Ground-space overlaps and the gap of a 4-state chain with a matrix-product ground state

On an infinite chain with the states |0⟩, |1⟩, |2⟩, |3⟩, Ω has amplitudes ⋯A(s₁)A(s₂)⋯, where
A(0) = [[1,−1], [0,−1]]
A(1) = [[1,−1], [0,0]]
A(2) = [[1,0], [1,1]]
A(3) = [[0,1], [0,0]]
In H = Σhᵢ, each h projects 2 adjacent sites on the kernel of their density matrix in Ω. Bound the bulk gap Δ.

All bounds are rounded outwards (lower ones down, upper ones up). Percentages come from the printed bounds.

The entries of A(s₁)A(s₂) give the 2-site states that occur in Ω:
(1,1): |00⟩ + |01⟩ + |10⟩ + |11⟩ + |20⟩ + |21⟩ + |22⟩ + |32⟩
(1,2): −|01⟩ − |02⟩ + |03⟩ − |11⟩ − |12⟩ + |13⟩ − |20⟩ − |21⟩ + |23⟩ − |30⟩ + |32⟩
(2,1): −|02⟩ + |20⟩ + |21⟩ + 2|22⟩
(2,2): |00⟩ − |02⟩ − 2|20⟩ − |21⟩ + |22⟩ + |23⟩
They span 4 of 16 dimensions. Products of length 1 span all 2×2 matrices and 2 sites have exactly 4 zero-energy states. So on any longer stretch those differ only by their end indices, and Ω is the infinite chain's only one.

Lower bounds. Let εₘ be the least nonzero level of m consecutive terms with open ends. Terms more than 1 apart commute, so their products are ≥ 0, and ‖h‖ ≤ 1. Squaring the block and adding its translates, as Knabe did, then gives Δ ≥ (mεₘ − 1)/(m − 1), which no length below makes positive. A semidefinite program also finds a γ for which H² − γH splits into positive m-term pieces and positive distant products, so Δ ≥ γ.
m | largest matrix | εₘ ≥ | unknowns in the program | γ | seconds
2 | 62 | 0.1386 | 57 | 0.0866 | 0.05
3 | 254 | 0.1654 | 1713 | 0.1961 | 3
4 | 1022 | 0.1716 | – | not run | 0.9

The transfer map E(X) = ΣA(s)XA(s)ᵀ is [[3,−2,−2,3], [1,0,0,1], [1,0,0,1], [1,1,1,2]] on X₁₁,X₁₂,X₂₁,X₂₂. From x(x − 4)(x² − x + 1) = 0 its top eigenvalue is λ = 4, with left eigenvector L = [[6,−1], [−1,8]] and right R = [[2,1], [1,2]]. The next in modulus is 1.00e^(±0.33πi), so the correlation length is 0.721.

Inner products of n-site ground states are entries of Eⁿ:
E²: [[8,−3,−3,11], [4,−1,−1,5], [4,−1,−1,5], [7,0,0,9]]
E³: [[29,−5,−5,40], [15,−3,−3,20], [15,−3,−3,20], [30,−5,−5,39]]
E⁴: [[117,−18,−18,157], [59,−10,−10,79], [59,−10,−10,79], [119,−21,−21,158]]
E⁵: [[472,−77,−77,629], [236,−39,−39,315], [236,−39,−39,315], [473,−80,−80,631]]
They fix δ = ‖G_XY G_YZ − G_XYZ‖, where G projects on the zero-energy states of adjacent stretches X, Y, Z. Following Fannes, Nachtergaele and Werner, cover the chain by blocks XY of m terms, s = |X| = |Z| sites apart. Each is at least εₘ(1 − G), and those projectors add up to an operator with gap at least 1 − 2δ. Averaging over the s placements gives Δ ≥ (s/m)εₘ(1 − 2δ):
2+1+2 sites: δ ≤ 0.732, no bound
2+2+2 sites: δ ≤ 0.186, Δ ≥ (2/3)·0.1654·0.628 ≥ 0.0692
3+2+3 sites: δ ≤ 0.184, Δ ≥ (3/4)·0.1716·0.632 ≥ 0.0813
Nachtergaele's martingale method instead sorts an excitation by the leftmost site Z at which it leaves the ground space. If YZ has n sites and m terms, X is infinite and δ√n < 1, then Δ ≥ εₘ(1 − δ√n)²/m:
∞+2+1 sites: δ ≤ 0.19, δ√3 ≤ 0.33, Δ ≥ 0.1386·0.67²/2 ≥ 0.0311
∞+3+1 sites: δ ≤ 0.0172, δ√4 ≤ 0.035, Δ ≥ 0.1654·0.965²/3 ≥ 0.0513
∞+4+1 sites: δ ≤ 0.0123, δ√5 ≤ 0.028, Δ ≥ 0.1716·0.972²/4 ≥ 0.0405

One site has density matrix [[26,11,−17,−4], [11,12,6,−6], [−17,6,54,3], [−4,−6,3,12]]/104. A single mode Σₓe^(ikx)(Oₓ − ⟨O⟩)Ω is orthogonal to Ω, so Δ is at most its energy f/S, where f and S are the Fourier sums over all x of ⟨O₀†HOₓ⟩ and of the connected Cₓ = ⟨O₀†Oₓ⟩. Cₓ and S come from unrounded values. The 9 best distinct bounds from the |s⟩⟨t|, with k the best multiple of π/2 or π/3 for each O:
O | ⟨O⟩ | C₀, C₁, C₂ | f | k | S | Δ ≤
|0⟩⟨1| | 11/104 | 0.104, 35/10816, −21/21632 | 0.1313 − (56/11401) cos k | 0 | 0.1076 | 1.18
|0⟩⟨2| | −17/104 | 0.493, 0.0382, 23/10816 | 0.547 + 0.0104 cos k | 0 | 0.566 | 0.985
|0⟩⟨3| | −1/26 | 77/676, −41/1352, 85/21632 | 0.138 − 0.0467 cos k | π | 391/2184 | 1.04
|1⟩⟨1| | 3/26 | 69/676, 21/1352, 3/2704 | 123/877 + 0.00538 cos k | 0 | 0.133 | 1.10
|2⟩⟨0| | −17/104 | 0.223, 0.0382, 23/10816 | 0.1872 − 0.002308 cos k | 0 | 0.2970 | 0.623
|2⟩⟨1| | 3/52 | 303/2704, 47/5408, 29/10816 | 118/877 + (57/45604) cos k | 0 | 0.135 | 1.01
|2⟩⟨2| | 27/52 | 675/2704, 3/676, −53/2704 | 0.2215 − 0.02205 cos k | π/3 | 0.2846 | 0.740
|2⟩⟨3| | 3/104 | 0.115, 0.0352, −5/21632 | 0.1178 + 0.05640 cos k | π/3 | 0.1526 | 0.957
|3⟩⟨3| | 3/26 | 69/676, −9/676, −33/5408 | 0.145 − 0.0572 cos k | π/3 | 5/52 | 1.22
Optimizing a plane wave of one tensor that replaces the A's on 1, 2, 3, 4 sites (12, 48, 192, 768 parameters, 3 s) gives Δ ≤ 0.2043, 0.2019, 0.2017, 0.2017 at k = 5π/24.

So 0.1961 ≤ Δ ≤ 0.2017, a width of 2.8% of the upper bound. Overlapping blocks reach 40% of the upper bound, and the martingale method 25%.